Sharing out the kinetic energy in H₆⁵⁺ as a piece of the face-centred cubic lattice

Nuclei 1–6, each of charge 1, are fixed at (0,1,1), (1,0,1), (1,1,0), (2,2,0), (2,3,1) and (3,2,1), in units of 1/√2. An electron in ℝ³, at distances r₁, …, r₆ from them, has H = −½Δ − 1/r₁ − … − 1/r₆ in atomic units. How well do fragments of fewer than 6 nuclei bound its ground energy E from below?

Bounds are rounded outwards (lower ones down, upper ones up). Gaps, and the percentages of them closed, come from the printed bounds.

The point group C₂v makes the sites within {1,2,5,6} and {3,4} equivalent. The distances are
site | to 1 | to 2 | to 3 | to 4 | to 5 | to 6
1 | 0 | 1 | 1 | 1.73 | 2 | 2.24
3 | 1 | 1 | 0 | 1 | 1.73 | 1.73

If H is an average of Hamiltonians with charges on fewer sites, E is at least the average of their ground energies, since H's ground state is a trial state for each of these fragments. If each fragment's weight is shared among its images under C₂v, it's enough to match the total charges 4 on {1,2,5,6} and 2 on {3,4}. Single atoms do best with charge 6 each and the weights 2/3 and 1/3, which gives E ≥ −18. For more sites, a search with linear programs picks weights, and charges in steps of 0.5. Beyond pairs it skips some sets of sites, favouring the most spread out. Pairs are certified in spheroidal coordinates, larger fragments by Birman–Schwinger.

With nearest-neighbour pairs:
−½Δ − 3/r₁ − 3/r₂ (sites 1 apart) ≥ −8.199, weight 2/3
−½Δ − 3/r₃ − 3/r₄ (sites 1 apart) ≥ −8.199, weight 1/3
The charges add up: (2/3)(6) = 4 on {1,2,5,6}; (1/3)(6) = 2 on {3,4}. So E ≥ −(2/3)(8.199) − (1/3)(8.199) ≥ −8.199.

With all pairs:
−½Δ − 3/r₁ − 3/r₄ (sites 1.73 apart) ≥ −6.425, weight 2/3
−½Δ − 3/r₁ − 3/r₆ (sites 2.24 apart) ≥ −5.905, weight 1/3
The charges add up: (2/3)(3) + (1/3)(6) = 4 on {1,2,5,6}; (2/3)(3) = 2 on {3,4}. So E ≥ −(2/3)(6.425) − (1/3)(5.905) ≥ −6.252.

With triples:
−½Δ − 1.5/r₁ − 2/r₂ − 2.5/r₄ (sites 1, 1.73, 1.73 apart) ≥ −5.441, weight 1/4
−½Δ − 1.5/r₁ − 1.5/r₃ − 2/r₆ (sites 1, 2.24, 1.73 apart) ≥ −3.974, weight 1/4
−½Δ − 2/r₁ − 2/r₃ − 2.5/r₆ ≥ −5.792, weight 1/2
The charges add up: (1/4)(3.5) + (1/4)(3.5) + (1/2)(4.5) = 4 on {1,2,5,6}; (1/4)(2.5) + (1/4)(1.5) + (1/2)(2) = 2 on {3,4}. So E ≥ −(1/4)(5.441) − (1/4)(3.974) − (1/2)(5.792) ≥ −5.250.

With quadruples:
−½Δ − 1.5/r₁ − 1.5/r₂ − 1.5/r₄ − 1.5/r₅ (sites 1, 1.73, 2, 1.73, 2.24, 1 apart) ≥ −4.723, weight 1/2
−½Δ − 1.5/r₁ − 1/r₃ − 1/r₄ − 1.5/r₆ (sites 1, 1.73, 2.24, 1, 1.73, 1 apart) ≥ −3.913, weight 1/4
−½Δ − 2/r₁ − 1.5/r₃ − 1.5/r₄ − 2/r₆ ≥ −6.170, weight 1/4
The charges add up: (1/2)(4.5) + (1/4)(3) + (1/4)(4) = 4 on {1,2,5,6}; (1/2)(1.5) + (1/4)(2) + (1/4)(3) = 2 on {3,4}. So E ≥ −(1/2)(4.723) − (1/4)(3.913) − (1/4)(6.170) ≥ −4.883.

All 6 nuclei together, with 13 Sturmian shells each, give −4.6667 ≤ E ≤ −4.6637 in 2.4 s. Gaps are measured from −4.6637.
fragments | site sets tried | lower | gap/(−E) | previous gap closed | added time
atoms | 2 | −18 | 286% | – | –
nearest-neighbour pairs | 3 | −8.199 | 76% | 73% | 90 ms
all pairs | 6 | −6.252 | 34% | 55% | 0.2 s
triples | 5 | −5.250 | 13% | 63% | 12 s
quadruples | 6 | −4.883 | 4.7% | 63% | 16 s

By weight, the chosen pairs are 1.90 apart, against 1.49 over all 15 pairs. Searching again without one pair and its equivalents takes −6.252 to −6.670 for {1,4} and −6.320 for {1,6}. The pair bound lets each fragment choose its own state, with these uncertified moments:
state | ⟨−½Δ⟩ | ⟨1/r⟩ at 1,2,5,6 | ⟨1/r⟩ at 3,4
{1,4}, charges 3, 3 | 4.00 | 1.74 | 1.74
{1,6}, charges 3, 3 | 4.24 | 1.69 | –
all 6 | 1.3 | 0.876 | 1.23
On average they pay 4.08 of kinetic energy for 10.3 of attraction, where the real state pays 1.3 for 6.0.

The nuclei repel by at least 11.20, so the −8.199 from nearest-neighbour pairs, unlike the atoms' bound, puts this geometry above −0.5, the energy of hydrogen and 5 distant bare nuclei.